Shifting the density of three strictly correlated atoms on 9 sites of a simple cubic lattice

A finite lattice model has three atoms, at most one per site. The sites are A (0,0,0), B (0,0,1), C (1,0,1), D (1,1,1), E (2,1,1), F (1,0,2), G (1,1,2), H (2,1,2), J (3,1,2). The soft-core pair energy 200/(1 + r⁶/64) is rounded to w = 197, 178, 141, 100, 68, 46, 16, 9, 5 at squared distances r² = 1, 2, 3, 4, 5, 6, 9, 11, 14. For 0 ≤ x ≤ 0.6 the mean occupations are ρ = A 0.8 − x, B 0.4, C 0.4, D 0.6 − x, E 0.3, F 0.3, G x, H x, J 0.2. A plan is a mixture of configurations (lists of occupied sites) with these means, and V(x) is the least mean repulsion of any plan.

The pair energies are
    B   C   D   E   F   G   H   J
A 197 178 141  46  68  46  16   5
B     197 178  68 178 141  46   9
C         197 178 197 178 141  46
D             197 178 197 178  68
E                 141 178 197 178
F                     197 178  68
G                         197 100
H                             197

Lower bounds. For a potential u on the sites, let c be the least of repulsion minus summed u over the 84 configurations. Averaging over a plan gives V(x) ≥ c + Σ u_i ρ_i(x), a line of slope u_G + u_H − u_A − u_D. Each u below is optimal at the stated x, and a configuration that attains c is in brackets.
1. At x = 0, u = (205, 257, 330, 316, 184, 201, 198, 132, 0) has c = 311 − 646 = −335 (ABE) and Σuρ = 703.9 − 191x, so V ≥ 368.9 − 191x.
2. At x = 0.6, u = (0, 125, 257, 244, 184, 244, 257, 192, 0) has c = 311 − 501 = −190 (AFG) and Σuρ = 427.6 + 205x, so V ≥ 237.6 + 205x.
3. Lines 1 and 2 cross at x ≈ 0.33, where u = (113, 198, 254, 272, 158, 199, 214, 147, 0) has c = 384 − 599 = −215 (ADG) and Σuρ = 541.5 − 24x, so V ≥ 326.5 − 24x.
4. Lines 1 and 3 cross at x ≈ 0.25, where u = (128, 198, 254, 257, 143, 184, 199, 132, 0) has c = 384 − 584 = −200 (ADG) and Σuρ = 535.5 − 54x, so V ≥ 335.5 − 54x.
5. Lines 2 and 3 cross at x ≈ 0.39, where u = (67, 175, 231, 249, 158, 199, 214, 147, 0) has c = 255 − 424 = −169 (AEF) and Σuρ = 472.5 + 45x, so V ≥ 303.5 + 45x.
6. Lines 1 and 4 cross at x ≈ 0.24, where u = (188, 257, 313, 316, 184, 201, 198, 132, 0) has c = 311 − 629 = −318 (ABE) and Σuρ = 683.5 − 174x, so V ≥ 365.5 − 174x.
7. Lines 2 and 5 cross at x ≈ 0.41, where u = (19, 127, 276, 246, 203, 244, 259, 192, 0) has c = 255 − 466 = −211 (AEF) and Σuρ = 458.1 + 186x, so V ≥ 247.1 + 186x.

Upper bounds. At both ends, and wherever the highest line changes, a plan attains it:
x = 0: 0.3 ABE + 0.3 ADF + 0.2 ACD + 0.1 BCJ + 0.1 CDJ costs 0.3·311 + 0.3·387 + 0.2·516 + 0.1·252 + 0.1·311 = 368.9.
Lines 1 and 6, x = 3.4/17 = 0.2: 0.2 ADG + 0.2 AEF + 0.2 BCH + 0.1 ABE + 0.1 ADF + 0.1 BCJ + 0.1 CDJ costs 0.2·384 + 0.2·255 + 0.2·384 + 0.1·311 + 0.1·387 + 0.1·252 + 0.1·311 = 330.7.
Lines 6 and 4, x = 30/120 = 0.25: 0.3 AEF + 0.25 ADG + 0.25 BCH + 0.1 BCJ + 0.05 BDJ + 0.05 CDJ costs 0.3·255 + 0.25·384 + 0.25·384 + 0.1·252 + 0.05·255 + 0.05·311 = 322.
Lines 4 and 3, x = 9/30 = 0.3: 0.3 BCH + 0.2 AEF + 0.1 ADG + 0.1 AEG + 0.1 AFG + 0.1 BDJ + 0.1 CDJ costs 0.3·384 + 0.2·255 + 0.1·384 + 0.1·270 + 0.1·311 + 0.1·255 + 0.1·311 = 319.3.
Lines 3 and 5, x = 23/69 = 1/3: 4/15 BCH + 1/6 AEG + 1/6 AFG + 2/15 AEF + 2/15 CDJ + 1/15 BDH + 1/15 BDJ costs (4/15)·384 + (1/6)·270 + (1/6)·311 + (2/15)·255 + (2/15)·311 + (1/15)·402 + (1/15)·255 = 318.5.
Lines 5 and 7, x = 56.4/141 = 0.4: 0.3 AFG + 0.2 BCH + 0.2 BEH + 0.2 CDJ + 0.1 AEG costs 0.3·311 + 0.2·384 + 0.2·311 + 0.2·311 + 0.1·270 = 321.5.
Lines 7 and 2, x = 9.5/19 = 0.5: 0.3 AFG + 0.3 BEH + 0.1 BCH + 0.1 CDJ + 0.1 CGH + 0.1 CGJ costs 0.3·311 + 0.3·311 + 0.1·384 + 0.1·311 + 0.1·516 + 0.1·324 = 340.1.
x = 0.6: 0.3 BEH + 0.2 AFG + 0.2 CGH + 0.1 BGH + 0.1 CFJ + 0.1 CGJ costs 0.3·311 + 0.2·311 + 0.2·516 + 0.1·384 + 0.1·311 + 0.1·324 = 360.6.
Mixing neighbouring plans attains it in between, so V is exact throughout. Its greatest sag below its end-to-end chord is 45.79, and relative to that the largest gap was 28% with 2 lines, 8.3% with 3 or 4 and 3.7% with 5 or 6.

At a kink two potentials are optimal, so their difference stops a combination of counts n from fluctuating:
x | slope | in every optimal plan
0.2 | −191 → −174 | n(AC) = 1
0.25 | −174 → −54 | 60n(G) + 59n(HJ) + 42n(F) + 18n(E) − n(A) = 59, and also n(EGHJ) = 1
0.3 | −54 → −24 | 2n(A) + n(BCJ) = 2
1/3 | −24 → 45 | 2n(A) + n(BCD) = 2
0.4 | 45 → 186 | 31n(AB) + 16n(D) + 15n(J) = 31, and also n(ABD) = 1
0.5 | 186 → 205 | 19n(FHJ) + 17n(BDG) = 36
For any bias b between 45 and 186, V(x) − bx is least at x = 0.4.